An off-centre donor in a parabolic well and a parallel magnetic field

The confinement has ω_x = 2, and B = 0.25 lies along z. In effective atomic units and without spin, H = ½(p + A)² + 2(x − 0.5)² − 1/r, with A = (0, 0.25x, 0). Enclose E, the lowest level with even parity under z → −z, in the 3D continuum.

Bounds, including intermediate ones, are rounded outwards (lower ones down, upper ones up). Gaps and percentages come from the printed numbers.

Expanded, H = H₀ − 1/r with H₀ = ½p² + (65/32)x² − 2x + 0.25x p_y + 0.5. Its normal modes have Ω⁴ − 4.0625Ω² = 0, or Ω = 0 and 2.016, and motion along z is free. So its spectrum in the sector starts at E₀ ≈ 1.008.

By the diamagnetic inequality, 0.36(p + A)² − 1/r ≥ −0.5/0.72. The rest of H is at least 0.5303, so E ≥ −0.1642. Giving 0.35p² to the attraction puts its level n = 1 at −0.5/0.7. Then H₀ − 0.35p² has Ω⁴ − (39/32)Ω² = 0, or Ω = 0 and 1.104; and a classical minimum of −7/370, so it's at least 0.5330. Together, E ≥ −0.1813. From above, the trial function e^(−λr) with nℓ, m = 1s, 0 has ⟨H⟩ = 0.5λ² − λ + 0.5 + (65/32)/λ², and λ = 1.8 gives E ≤ 0.9470.

To prove E ≥ ε, show that H − ε has no negative eigenvalue. For a share t of the kinetic energy, write H − ε = [t(p² + λ²)/2 − 1/r] + W. The bracket is diagonal in the Sturmians, which are Coulomb functions with the common exponent λ and ⟨1/r⟩ = 1. Its entries are tλn − 1, with n = radial nodes + ℓ + 1, so only the first few are negative. If W ≥ 0, then W ≥ WP(PWP)⁻¹PW for any projector P (Aronszajn), and with P on a few Sturmians that leaves a finite matrix. For one function φ, with w = ⟨s, Wφ⟩ on each Sturmian s, the determinant changes sign, so that one negative eigenvalue is lifted, if ⟨φ, Wφ⟩ + Σw²/(tλn − 1) < 0. Sturmians left out of a table have w = 0.

Take t = 0.32, λ = 2.2 and ε = 0.03. Then H₀ − 0.16p² has Ω⁴ − 2.7625Ω² = 0, or Ω = 0 and 1.66208; and a classical minimum of −1/270, so it's at least 0.82733. That is at least ε + tλ²/2 = 0.8044, so W ≥ 0. For the single Sturmian φ with nℓ, m = 1s, 0,
  Wφ = [1.496/r − 1.95 + (65/32)x² − 2x + 0.25x p_y]φ.
The table has each operator's element between s and φ at λ = 1. By scaling, w is their sum with the weights −1.95/2.2 ≈ −0.886364, 2.03125/2.2³ ≈ 0.190764, −2/2.2² ≈ −0.413223 and 0.25/2.2 ≈ 0.113636, plus 1.496 for s = φ.
s (nℓ, m) | overlap | x² | x | x p_y | w | tλn − 1 | w²/(tλn − 1)
1s, 0 | 1 | 1 | 0 | 0 | 0.80040 | −0.296 | −2.1643
2s, 0 | −√2/2 | −3√2/2 | 0 | 0 | 0.22208 | 0.408 | 0.12088
2p, 1 | 0 | 0 | −1 | 0 | 0.41322 | 0.408 | 0.41851
2p, −1 | 0 | 0 | 1 | 0 | −0.41322 | 0.408 | 0.41851
3s, 0 | 0 | √3 | 0 | 0 | 0.33041 | 1.112 | 0.098175
3p, 1 | 0 | 0 | 1/2 | 0 | −0.20661 | 1.112 | 0.038388
3p, −1 | 0 | 0 | −1/2 | 0 | 0.20661 | 1.112 | 0.038388
3d, 2 | 0 | 3/2 | 0 | 1/2 | 0.34296 | 1.112 | 0.10577
3d, 0 | 0 | −√6/2 | 0 | 0 | −0.23364 | 1.112 | 0.049090
3d, −2 | 0 | 3/2 | 0 | −1/2 | 0.22933 | 1.112 | 0.047295
4s, 0 | 0 | −1/2 | 0 | 0 | −0.095382 | 1.816 | 0.00501
4d, 2 | 0 | −√6/4 | 0 | 0 | −0.11682 | 1.816 | 0.00751
4d, 0 | 0 | 1/2 | 0 | 0 | 0.095382 | 1.816 | 0.00501
4d, −2 | 0 | −√6/4 | 0 | 0 | −0.11682 | 1.816 | 0.00751
The last column and ⟨φ, Wφ⟩ = 0.80040 add up to −0.0039 < 0. That lifts the bracket's only negative entry, so E ≥ 0.03.

Now P takes all Sturmians with n ≤ N. The upper bound is Rayleigh–Ritz's in the same shells, with its own λ, and both are checked in interval arithmetic.
N | functions | λ | t | lower | upper | gap/binding | seconds, given λ
1 | 1 | 2.3 | 0.3 | 0.04 | 0.95 | 1.3 | 0.01
2 | 4 | 1.8 | 0.39 | 0.15 | 0.48 | 0.46 | 0.02
3 | 10 | 1.8 | 0.37 | 0.195 | 0.41 | 0.30 | 0.02
5 | 35 | 2 | 0.29 | 0.252 | 0.308 | 0.077 | 0.02
7 | 84 | 2.5 | 0.199 | 0.2758 | 0.2901 | 0.020 | 0.07
10 | 220 | 3 | 0.14 | 0.2823 | 0.28470 | 0.0033 | 0.2
14 | 560 | 4 | 0.084 | 0.28401 | 0.28427 | 3.6e-4 | 1
With E₀ ≈ 1.007782, the binding energy obeys 0.72351 ≤ E₀ − E ≤ 0.72378, and relative gaps use its lower end. The earlier lower bounds fall short of the best upper one by 62% (diamagnetic inequality), 64% (shared kinetic energy) and 35% (one-function projection). For a host like ZnO (mass 0.27, permittivity 8) the energy unit is 115 meV, so this level lies about 83.2 meV below E₀ at 66.9 T.

Keeping only the lowest angular momenta, at N = 10 and the same λ, with t searched afresh:
max ℓ | its weight in ψ at N = 14 (uncertified) | lower | upper
0 | 0.8103 | −0.01 | 0.84
1 | 0.1221 | 0.18 | 0.42
2 | 0.0403 | 0.212 | 0.372
3 | 0.0194 | 0.260 | 0.309
4 | 0.0034 | 0.262 | 0.304

The best Ritz function's moments (uncertified), with the first trial's in brackets, are ⟨1/r⟩ ≈ 1.18 (1.80), ⟨x²⟩ ≈ 0.381 (0.309), ⟨y²⟩ ≈ 0.763 (0.309), ⟨z²⟩ ≈ 0.768 (0.309), ⟨x⟩ ≈ 0.388 (0) and ⟨L_z⟩ ≈ −0.00896 (0).

Varying B:
B | E₀ | binding at least | at most
0.0875 | 1.001 | 0.72136 | 0.72216
0.175 | 1.004 | 0.72222 | 0.72305
0.25 | 1.008 | 0.72351 | 0.72378
0.35 | 1.015 | 0.72563 | 0.72647